How a Zeeman field on C2 polarizes the rest of [CH₂CHCHCHCHCHCH₂]⁻

C₇H₉⁻ is the planar all-trans zigzag CH₂–CH–CH–CH–CH–CH–CH₂, numbered 1 to 7 in that order. Its chain bonds lie in the yz plane at ±30° to +y, with the even atoms towards +z, and all its angles are 120°. Its bonds, and their symmetric copies, are C1–C2 = 1.38, C2–C3 = 1.43, C3–C4 = 1.41 and C–H = 1.09 Å. Ĥ is the Coulomb Hamiltonian of 8 π electrons (44 more are frozen) in 7 orbitals: π₁² π₂² π₃² π₄² of Hartree–Fock (RHF) in cc-pVDZ, and the 3 virtual π combinations closest to the STO-3G space. Its rounded integrals define a finite-basis problem, not the continuum one. Energies are in Eh, with totals counted from E(RHF) = −270.234 Eh. The Fock levels are π₁ −0.287 (23% on C4), π₂ −0.238 (23% each on C2 and C6), π₃ −0.152 (24% each on C1 and C7), π₄ −0.023 (30% each on C3 and C5), π₅ 0.383 (30% on C4), π₆ 0.509 (27% each on C2 and C6) and π₇ 0.594 (26% on C4). Percentages are uncertified weights of orbitals on atoms and, below, of vectors in excitations i → a of the RHF determinant (only the largest are listed).

ψ is the lowest of 254 ¹A₁ states (in C₂v), with energy E₀. Let O_b be the π spin S_z on atom b, in Löwdin-orthogonalized projections of the valence STO-3G functions. Adding −εO_a to Ĥ, where a is C2, changes ⟨O_b⟩ by εR_b to first order. Bound R_b, first when b is C3. Bounds are rounded outwards. Widths are taken from the printed bounds; other table entries, intermediate steps and diagnostics use unrounded values.

As an exception, the self-response's ratio to the uncoupled one comes from the printed numbers. Its range is rounded outwards.

R_b = 2⟨f|K⁻¹|g⟩, where K = Ĥ − E₀, and f and g are O_aψ and O_bψ, both triplets. An untimed diagonalization, then verified, supplies ψ and the gap in K ⪰ Δ for each symmetry in which f has a part:
symmetry | states | lowest state | Δ | f consists of | ‖f‖ | ‖g‖ | ⟨f, g⟩
³A₁ | 288 | 53% π₃ → π₅ | 0.212 | 46% π₂ → π₆ and 14% π₃ → π₅ | 0.2776 | 0.2497 | −0.0211
³B₂ | 300 | 86% π₄ → π₅ | 0.156 | 27% π₂ → π₅ and 25% π₁ → π₆ | 0.2764 | 0.2662 | −0.0185

For any x and y, with residuals r = f − Kx and s = g − Ky, J = ⟨f, y⟩ + ⟨x, s⟩ is off by ⟨r|K⁻¹|s⟩. As ‖2K⁻¹ − 1/Δ‖ ≤ 1/Δ, R_b lies in 2J + (⟨r, s⟩ ± ‖r‖‖s‖)/Δ, summed over symmetries (Barnsley–Robinson). With x = y = 0 this is (−0.02114 ± 0.2776×0.2497)/0.212 + (−0.01852 ± 0.2764×0.2662)/0.156 ≈ [−1.02, 0.59]. Taking x = f/ω, with f's mean excitation energy ω = 0.312 and 0.315, and y likewise, gives −0.1589 + (−0.003586 ± 0.08768×0.08173)/0.212 + (−0.005383 ± 0.08534×0.09295)/0.156 ≈ [−0.30, −0.12]. Later rows make J stationary in larger spaces: the span of O_cψ over all atoms c, or excitations of the determinant. Widths are relative to the uncertified R_b = −0.204.
x and y | dimension | ms | 2J | centre shift | ± | R_b | relative width | R_a
x = y = 0 | 0 | 2 | 0 | −0.218 | 0.799 | [−1.02, 0.59] | 789% | [0.00, 1.71]
x ∝ f, y ∝ g | 2 | 2 | −0.159 | −0.051 | 0.085 | [−0.30, −0.12] | 88% | [0.97, 1.15]
span of all O_cψ | 6 | 3 | −0.1835 | −0.0243 | 0.0425 | [−0.251, −0.165] | 42% | [1.043, 1.111]
singles | 12 | 4 | −0.163 | −0.113 | 0.492 | [−0.77, 0.22] | 485% | [0.86, 1.91]
up to doubles | 96 | 3 | −0.16 | −0.123 | 0.462 | [−0.75, 0.18] | 456% | [0.89, 1.88]
up to triples | 312 | 4 | −0.2024 | −0.0064 | 0.0286 | [−0.238, −0.180] | 28% | [1.061, 1.117]
up to quadruples | 510 | 6 | −0.2026 | −0.0059 | 0.0177 | [−0.227, −0.190] | 18% | [1.063, 1.099]
up to quintuples | 582 | 8 | −0.2035801 | −0.0000018 | 0.0000023 | [−0.203585, −0.203579] | 0.0029% | [1.066565, 1.066570]

The 6 vectors made from the correlated ψ give an interval 11 times narrower than the 96 excitations of the determinant.

For all atoms, beside the uncertified sum over uncoupled RHF orbitals:
b | bonds from C2 | ⟨f, g⟩ | uncoupled | x ∝ f, y ∝ g | span of all O_cψ | up to quintuples | first of all the trial spaces to fix the sign
C2 | 0 | 0.1535 | 0.346 | [0.97, 1.15] | [1.043, 1.111] | [1.066565, 1.066570] | x ∝ f, y ∝ g
C1 | 1 | −0.1175 | −0.256 | [−1.07, −0.90] | [−1.024, −0.966] | [−0.988584, −0.988581] | x ∝ f, y ∝ g
C3 | 1 | −0.0397 | −0.070 | [−0.30, −0.12] | [−0.251, −0.165] | [−0.203585, −0.203579] | x ∝ f, y ∝ g
C4 | 2 | 0.0054 | 0.002 | [0.048, 0.141] | [0.073, 0.131] | [0.101948, 0.101950] | x ∝ f, y ∝ g
C5 | 3 | −0.0026 | −0.016 | [−0.10, 0.08] | [−0.047, 0.039] | [−0.006827, −0.006821] | up to quintuples
C6 | 4 | 0.0007 | −0.0002 | [−0.09, 0.09] | [−0.030, 0.038] | [0.008779, 0.008785] | up to quintuples
C7 | 5 | 0.0002 | −0.006 | [−0.06, 0.10] | [−0.004, 0.054] | [0.021689, 0.021691] | up to quadruples

Alternation of the sign with the number of bonds provably fails at C7. The uncoupled estimate has the wrong sign at C7. By the best bounds on R_a, the self-response is 3.08 to 3.09 times the uncoupled one.